Searching for the best lower bound from a fixed number of operators: 4 electrons in 5 orbitals of MgC at 4.15 Å

MgC, with its nuclei 4.15 Å apart along z. We keep 4 electrons in 5 localized ROHF/cc-pVDZ orbitals of the triplet, and freeze the other 14. Filled in the mean field: 1 = s(Mg). Half filled: 2 = px(C), 3 = py(C). Empty: 4 = pz(C), 5 = px(Mg).

Let a_p and b_p remove an up and a down electron from orbital p, and E_pq = a_p†a_q + b_p†b_q. Then H = Σ h_pq E_pq + ½ Σ (pq|rs) (E_pq E_rs − δ_qr E_ps) is defined by these rounded integrals, with h_pq = h_qp and (pq|rs) = (qp|rs) = (rs|pq). Any others are set to zero. That can drop small repulsion integrals, apart from their mean field, which we add to h. With that and the rounding, this H is only a model of the active space. Energies are in millihartree.
h11 = −790, h22 = −1173, h33 = −1173, h44 = −1189, h55 = −622, h14 = 35, h25 = 6
(11|11) = 279, (11|22) = 127, (11|33) = 127, (11|44) = 132, (11|55) = 254, (22|22) = 578, (22|33) = 520, (22|44) = 533, (22|55) = 120, (33|33) = 578, (33|44) = 533, (33|55) = 119, (44|44) = 611, (44|55) = 123, (55|55) = 255
(14|14) = 3, (15|15) = 55, (23|23) = 29, (24|24) = 30, (34|34) = 30
(11|14) = 11, (11|25) = 2, (22|14) = −24, (22|25) = −11, (33|14) = −24, (33|25) = −10, (44|14) = −28, (44|25) = −10, (55|14) = 10, (55|25) = 2
(12|24) = −2, (13|34) = −2, (15|45) = 5

E₀ is the lowest energy of this finite-basis H for 4 electrons with total spin 1. ⟨H⟩ is linear in the moments γ_pq = ⟨E_pq⟩ and Γ(pq|rs) = ⟨E_pq E_rs⟩ − δ_qr γ_ps, the spin-free one- and two-electron reduced density matrices (RDMs). As H is real, we can take the state to be real, with γ_pq = γ_qp and Γ(pq|rs) = Γ(rs|pq) = Γ(qp|sr). Minimizing ⟨H⟩ over all values of the moments that meet a chosen set of necessary conditions is a semidefinite program, and gives a lower bound (the variational 2-RDM method, or bootstrap).

Our operators are the excitations E_pq, the triplet excitations M_pq = √6 b_p†a_q, the singlet pairs S_pq = b_q a_p + b_p a_q, the triplet pairs T_pq = √6 a_q a_p, the hole pairs S† and T†, and c_p = √2 a_p and c†. The square roots only clear fractions. Averaging a state over all directions of its spin leaves γ and Γ unchanged, so we always do so, for trial states too. Then γ and Γ determine the averages of our operators' products. Normal ordering gives
⟨E_pq†E_rs⟩ = δ_pr γ_qs + Γ(qp|rs)
⟨M_pq†M_rs⟩ = 3δ_pr γ_qs − Γ(qp|rs) − 2Γ(qs|rp)
⟨S_pq†S_rs⟩ = Γ(pr|qs) + Γ(ps|qr)
⟨T_pq†T_rs⟩ = Γ(pr|qs) − Γ(ps|qr)
For holes, add 2δ_pq w_rs + 2δ_rs w_pq − δ_ps w_rq − δ_rq w_ps to each Γ(pq|rs), where w = δ − γ.

The N-representability conditions that we impose are:
- Sum rules, two for the number of electrons and one for the total spin: Σ γ_pp = 4, Σ_r Γ(pq|rr) = 3γ_pq and Σ Γ(pq|qp) = −4.
- Box bounds: 0 ≤ γ_pp ≤ 2, 0 ≤ Γ(pp|qq) ≤ 4, and any other γ is within ±1 and Γ within ±2.
- ⟨A†A⟩ ≥ 0 for each single operator A above.
- The square O†O has ⟨O†O⟩ ≥ 0 for every real combination O of the operators in a chosen basis, so that their moment matrix ⟨A†B⟩ is positive semidefinite. It has a block for each type of operator, and the constant 1 counts as type E. Complete blocks give the P (S, T), Q (S†, T†) and G (E, M) conditions.

This H is small enough to diagonalize, so we do that first. To make a trial state, we take the main kets of the exact lowest state, and optimize and round their amplitudes. This trial state, which we don't normalize, gives an upper bound. In its kets, pq creates the singlet pair a_p†b_q† + a_q†b_p†, pp creates a_p†b_p†, and a lone p creates a_p†.
ψ = 100|11 2 3⟩ − 19|55 2 3⟩ + |34 1 2⟩
Its energy is U ≈ −2658.383, and its correlation energy, counted from its first ket, is 10.4. The orbitals hold 1.93, 1.00, 1.00, 0.00 and 0.07 electrons. By the gap we mean U minus the lower bound, and by a gain or loss a rise or fall of the lower bound. We also solve with complete blocks beforehand, and use that bound and E₀ to judge our progress and decide when to stop.

We start with the operators that come nearest to annihilating ψ, those whose ⟨A†A⟩ in ψ is under 0.7 times its average over all states with this number and spin:
Block E: all but the constant, E11, E21, E22, E31, E33, E41, E42, E43, E51, E52 and E53
Block M: M11, M12, M13, M14, M15, M24, M25, M34, M35, M44, M45, M54, M55
Block S: all but S11, S12 and S13
Block S†: S11†, S12†, S13†, S14†, S15†, S22†, S23†, S33†
Block T: all but T12, T13 and T23
Block T†: T12†, T13†, T14†, T15†
Block c: c4, c5
Block c†: c1†
The bound is then −3168.

We may add 8 operators, and want the smallest gap. We first choose them greedily. At each step we look for single operators or small groups that would rule out the current minimizer, and shortlist them, mainly by cheap estimates that use ψ. We try each candidate by solving again, and keep the one that raises the bound most per operator. Those that we show or work through are picked afterwards: the winner, and a sample that favours large gains and violations. Choices are made before rounding, and ties or very near ties are broken arbitrarily. Gains, losses and computed bounds follow from the rounded gaps, so a very small gain or loss shows as zero. Moments, matrix entries, weights and other diagnostics are each rounded from unrounded values, so they can disagree in the last digits, or show as zero when small. Numbers are computed in floating point unless they are called proved. Proved bounds are rounded outwards, and the windows between them come from the printed numbers, as do percentages. By the minimizer we mean the optimal moments, taken near their analytic centre if they aren't unique.

The dual solution is a certificate: it writes ⟨H⟩ as the bound plus nonnegative terms, such as weighted squares. A term's slack is its value in ψ, so the slacks add up to the gap and show where the bound, or ψ, falls short. In a tight certificate, an operator's square can therefore have a large weight only if the operator nearly annihilates ψ. A certificate's split into squares isn't unique, so squares that we quote in different places can come from different splits. In tables, O combines the new operators, and perhaps some already in the basis, so that its square has a negative average at the minimizer.

Step 1. The gap is 510. We try 39 candidates, and show 9.
The off-diagonal moments that lower the minimizer's energy most, relative to ψ, are Γ(15|15) = −2 (−0.37 in ψ; coefficient 55 in ⟨H⟩, counting every term with this moment), Γ(14|22) = 1.09 (0.01 in ψ; coefficient −48 in ⟨H⟩) and Γ(14|33) = 1.09 (0.01 in ψ; coefficient −48 in ⟨H⟩).
add | O | ⟨O†O⟩ | in ψ | gain
E11 | E14 − 0.8 E11 | −2.4 | 2.4 | 8
E11, E22, E41 | E14 + 0.9 E41 − 0.6 E11 − 0.5 E22 | −8.3 | 4.3 | 140
E41 | E14 + E41 | −3.8 | 1.9 | 10
E42 | E12 − E42 | −3.8 | 1.0 | 6
E51 | E15 + E51 | −2.0 | 1.3 | 59
M22 | M14 + M22 | −10 | 3.0 | 8
M41 | M14 − M41 | −12 | 5.8 | 9
S11 | S11 + S44 | −8.0 | 3.9 | 120
S55† | S11† + S55† | −8.0 | 2.5 | 110
We keep S11, which takes a singlet pair from s(Mg). The new certificate has S11 in the square of S11 + 0.48 S55 + 0.06 S33 − 0.04 S14 + …, with weight 29, and its cross terms with S11 supply all of the coefficient 55 of Γ(15|15) in ⟨H⟩.

If a square averages to −v at the minimizer, forcing it up to zero should raise the bound by about kv²/2, where k is its stiffness. A new operator often gains more than that, since it allows other squares too. One extra solve gives the stiffness of every square: 1/k = gᵀ(∇²Φ)⁻¹g, where g is the gradient of that average with respect to the independent moments, and Φ = −μ Σ log det is the interior-point solver's barrier, summed over the blocks and scalar inequalities, at the central path's point with μ = gap/200. These estimates can be a poor guide, so we leave them out at steps where box bounds account for much of the gap, and out of a step's table, or its set of worked examples, if that has an estimate far above the gap.

Step 2. The gap is 390. We try 37 candidates, and show 11.
Slack in each block or other part of the certificate, leaving out any that rounds to zero: box bounds 16, single operators 261, E 1, S 98, S† 14.
(a) The minimizer has Γ(12|24) = 2 (0.00 in ψ; coefficient −4 in ⟨H⟩), Γ(11|22) = 0.27 (1.93 in ψ), Γ(12|21) = −0.06, Γ(14|22) = 0.22, Γ(22|44) = 0.02 and Γ(24|42) = −0.02. For O = T24 − 0.9 T12,
⟨O†O⟩ = [Γ(22|44) − Γ(24|42)] + 0.81[Γ(11|22) − Γ(12|21)] − 1.8[Γ(12|24) − Γ(14|22)] = 0.04 + 0.27 − 3.20 = −2.89, against 2.4 in ψ.
Adding T12 would give the enlarged matrix the lowest eigenvalue −1.6, whose eigenvector's square has stiffness 1.8, which suggests a gain of 2. It gains 0. The new minimizer satisfies this square mainly by moving Γ(14|22) from 0.22 to 1.93.
(b) The minimizer has γ22 = 0.18 (1.00 in ψ). For O = E12 − E42,
⟨O†O⟩ = [γ22 + Γ(12|21)] + [γ22 + Γ(24|42)] − 2Γ(12|24) = 0.12 + 0.16 − 4.00 = −3.72, against 1.0 in ψ.
Adding E42 would give eigenvalue −1.9 and stiffness 10, so we expect 18. It gains 5.
Gains from other candidates: E11 → 5; E22 → 0; E33 → 1; E43 → 3; M22 → 4; M22, M33 and M41 → 16; M33 → 4; S12 → 1; S34† → 0.
We keep E42, which moves an electron from px(C) to pz(C).

Step 3. The gap is 385. We try 33 candidates, and show 11.
Terms with most slack, taking at most one from each block: the square of S55† with weight 68 has 261; the square of S11 + 0.2 S22 + 0.13 S55 − 0.06 S14 + … with weight 26 has 94.
(a) The minimizer has Γ(13|34) = 2 (0.01 in ψ; coefficient −4 in ⟨H⟩), Γ(11|44) = 1.84 (0.00 in ψ), γ33 = 0.06 (1.00 in ψ), γ44 = 0.94, Γ(14|33) = 0.23, Γ(14|41) = −0.90 and Γ(33|33) = 0.00. For O = M14 + M33,
⟨O†O⟩ = [3γ44 − 2Γ(11|44) − Γ(14|41)] + [3γ33 − 3Γ(33|33)] − 2[2Γ(13|34) + Γ(14|33)] = 0.04 + 0.18 − 8.46 = −8.24, against 2.9 in ψ.
Adding M33 would give eigenvalue −4.1 and stiffness 1.2, so we expect 10. It gains 5.
(b) The minimizer has Γ(13|31) = −0.06 and Γ(34|43) = −0.01. For O = E13 − E43,
⟨O†O⟩ = [γ33 + Γ(13|31)] + [γ33 + Γ(34|43)] − 2Γ(13|34) = 0.00 + 0.05 − 4.00 = −3.95, against 1.0 in ψ.
Adding E43 would give eigenvalue −2.0 and stiffness 10, so we expect 20. It gains 6.
(c) For O = E14 − 0.9 E33,
⟨O†O⟩ = [γ44 + Γ(14|41)] + 0.81[γ33 + Γ(33|33)] − 1.8Γ(14|33) = 0.04 + 0.05 − 0.41 = −0.32, against 0.79 in ψ.
Adding E33 would give eigenvalue −0.24 and stiffness 3.3, so we expect less than 1. It gains 0.
Gains from other candidates: E22 → 3; M22 → 0; M42 → 0; M43 → 0; S13 → 2; T13 → 0; T23 → 0; T24† → 0.
We keep E43, which moves an electron from py(C) to pz(C).

Steps 4 to 7, showing only what we keep:
step | gap | add | O | ⟨O†O⟩ | in ψ | gain
4 | 379 | E11, E33 | E33 − 0.9 E55 − 0.5 E11 | −2.4 | 0.02 | 134
5 | 244.6 | 1 | E55 + 0.9 E11 − 1.5 | −1.0 | 0.10 | 235.0
6 | 9.61 | S55† | S11† + 0.2 S55† | −0.17 | <0.001 | 6.39
7 | 3.22 | S13 | S34 − 0.5 S13 | −0.37 | 0.22 | 1.45

With 8 operators added, the bound is −2660.149 and the gap is 1.766.

Later choices can make earlier ones redundant, so we next try swaps. We take out each of the added operators in turn, try up to 20 likely others in its place, and list the best of them. For up to seven rounds we make the best swap, unless it gains very little. After the first round, a table may show only the best swap and a random sample of the others.

Swap 1. The gap is 1.766.
Slack by part: single operators 0.07, E 1.23, M 0.11, S 0.32, S† 0.04.
Terms with most slack: the square of E12 − 0.41 E42 + … with weight 4.9 has 0.99.
take out | gap without it | put in | gap then
1 | 241.4 | E22 | 1.766
E11 | 373 | E22 | 1.766
E33 | 3.22 | S12 | 0.666
E42 | 8.46 | S12 | 0.707
E43 | 1.772 | S12 | 0.684
S11 | 9.34 | S44† | 3.38
S13 | 3.22 | S12 | 1.775
S55† | 6.12 | S12 | 3.24
Without E33, the minimizer has Γ(14|22) = 0.86 (0.01 in ψ; coefficient −48 in ⟨H⟩), Γ(12|24) = 0.37 (0.00 in ψ; coefficient −4 in ⟨H⟩), Γ(11|22) = 1.89, Γ(12|21) = −0.85, Γ(22|44) = 0.00 and Γ(24|42) = 0.00. For O = S24 − 0.7 S12,
⟨O†O⟩ = [Γ(22|44) + Γ(24|42)] + 0.49[Γ(11|22) + Γ(12|21)] − 1.4[Γ(12|24) + Γ(14|22)] = 0.00 + 0.51 − 1.72 = −1.21, against 0.46 in ψ.
We swap E33 for S12.

Swap 2. The gap is 0.666.
take out | gap without it | put in | gap then
E11 | 370 | E33 | 368
E43 | 0.724 | E41 | 0.540
S11 | 8.56 | S44† | 2.642
S12 | 3.22 | E22 | 1.766
S55† | 3.28 | E41 | 2.894
Without E43, the minimizer has Γ(44|55) = 0.09 (0.00 in ψ) and γ14 = −0.18 (0.01 in ψ; coefficient 70 in ⟨H⟩). For A = E44, B = E55, C = E25 and D = E41,
⟨A†A⟩ = γ44 + Γ(44|44) = 0.076
⟨A†B⟩ = Γ(44|55) = 0.094, ⟨B†B⟩ = γ55 + Γ(55|55) = 0.137
⟨A†C⟩ = Γ(25|44) = −0.017, ⟨B†C⟩ = Γ(25|55) = 0.005, ⟨C†C⟩ = γ55 + Γ(25|52) = 0.069
⟨A†D⟩ = γ14 + Γ(14|44) = −0.168, ⟨B†D⟩ = Γ(14|55) = 0.00, ⟨C†D⟩ = Γ(14|25) = −0.19, ⟨D†D⟩ = γ11 + Γ(14|41) = 1.92
So O = A − 0.6B + 0.5C + 0.1D has ⟨O†O⟩ = −0.024, against 0.080 in ψ.
We swap E43 for E41.

Swap 3. The gap is 0.540.
take out | gap without it | put in | gap then
1 | 368 | E33 | 231.2
E11 | 370 | E33 | 368
E42 | 0.544 | S44† | 0.482
S11 | 3.15 | S44† | 2.231
S12 | 9.59 | E22 | 1.678
S13 | 9.63 | S34† | 1.698
Without E42, the minimizer has Γ(14|14) = −0.07 (0.00 in ψ; coefficient 3 in ⟨H⟩). For A = S11†, B = S55† and C = S44†,
⟨A†A⟩ = 4 − 4γ11 + 2Γ(11|11) = 0.1401
⟨A†B⟩ = 2Γ(15|15) = −0.735, ⟨B†B⟩ = 4 − 4γ55 + 2Γ(55|55) = 3.86
⟨A†C⟩ = 2Γ(14|14) = −0.133, ⟨B†C⟩ = 2Γ(45|45) = 0.03, ⟨C†C⟩ = 4 − 4γ44 + 2Γ(44|44) = 3.86
So O = A + 0.2B + 0.03C has ⟨O†O⟩ = −0.0036, against 0.0040 in ψ.
We swap E42 for S44†.

Swap 4. The gap is 0.482.
take out | gap without it | put in | gap then
1 | 368 | E33 | 231.2
E11 | 370 | E33 | 368
E41 | 0.631 | M41 | 0.537
S11 | 2.256 | M51 | 1.064
S12 | 16.19 | S24† | 1.659
S13 | 16.19 | S34† | 1.664
S44† | 0.544 | M51 | 0.512
S55† | 2.929 | E51 | 2.762
These swaps would gain very little, if anything, so we stop.

A greedy search favours the blocks that it has already opened. So for each block that lacks more than 5 operators at the start, we also try filling it first, and using the others only once it stops gaining. In both stages we undo any last steps that gain little per operator. These are the operators picked, with the gap after each:
Block E first: E22, E33 and E41 → 329; the constant → 115.9; E51 → 24.08; E42 → 17.41; E43 → 10.34; E31 → 10.14.
Block M first: M51 → 451; M41 → 445; M22 → 440; M33 → 429; E11 and E33 → 283.5; the constant → 8.76; S55† → 3.80.
Block S† first: S55† → 400; S44† → 391; S45† → 390; S24† → 390; S34† → 378; E11, E22 and E33 → 4.92.
Block T† first: we find no operator or small group in it that is worth adding.
We also try a beam search, with a tighter shortlist. It extends each basis by only its most promising candidates, and keeps the best four such bases of each size, counting those with equal gaps as one. It picks these, with the gap after each: S11 → 390; E11 → 385; the constant → 23.44; E42 → 16.82; E43 → 9.65; S55† → 3.22; E31 → 2.659; E21 → 2.081.

We can also work downwards, by completing blocks and then repeatedly dropping the new operators that the certificate needs least, until few enough are left:
blocks completed | new operators | gap with them all | left after pruning | gap
all | 50 | 0.406 | 1, E11, E41, S11, S12, S13, S44†, S55† | 0.482
We also try completing block E or block M, but even that doesn't beat the greedy choice, so we don't prune them.

The best choice that we kept is the constant, E11, E41, S11, S12, S13, S44† and S55†, with a gap of 0.482 against the greedy 1.766. It has 5 operators in common with the greedy choice.

Completing every block, which gives all of P, Q and G, would leave a gap of 0.406. Adding the T1 and T2 conditions as well, ⟨O†O + OO†⟩ ≥ 0 for every cubic O, would leave 0.073.

The sum-of-squares certificate for the conditions that we chose, rounded to rational numbers and verified in exact arithmetic, proves E₀ ≥ −2658.866. These are some of its main squares:
weight | operator | slack
191 | E55 + 0.99 E11 + 0.14 E14 − 1.98 + … | 0.110
40 | S11† + 0.19 S55† + 0.06 S14† + … | 0.034
32 | S55 + 0.19 S11 + 0.07 S14 + … | 0.001
30 | S34 − 0.07 S13 | 0.062
30 | S24 − 0.07 S12 + … | 0.092
24 | S44 + 0.31 S22 + 0.31 S33 − 0.12 S14 + … | 0.012
The sum E11 + E55 counts the electrons in s(Mg) and px(Mg) together, and that number fluctuates much less than its parts: its variance is 0.0002 in ψ, against 0.13 for E55 alone.
To see why S11† and S55† go together, note that S11†|55 2 3⟩ = S55†|11 2 3⟩. These kets have amplitudes −19 and 100 in ψ, so they cancel in S11† + 0.19 S55†. Its square averages to less than 0.0001 in ψ, against 0.14 for S11† alone.
Note that S55|55 2 3⟩ = S11|11 2 3⟩. These kets have amplitudes −19 and 100 in ψ, so they cancel in S55 + 0.19 S11. Its square averages to 0 in ψ, against 0.14 for S55 alone.

With the trial state, we have proved −2658.866 ≤ E₀ ≤ −2658.383, a window of 0.483, or 4.6% of ψ's correlation energy. Our earlier diagonalization gave E₀ ≈ −2658.426, so the lower bound is off by 0.440 and the upper by 0.043.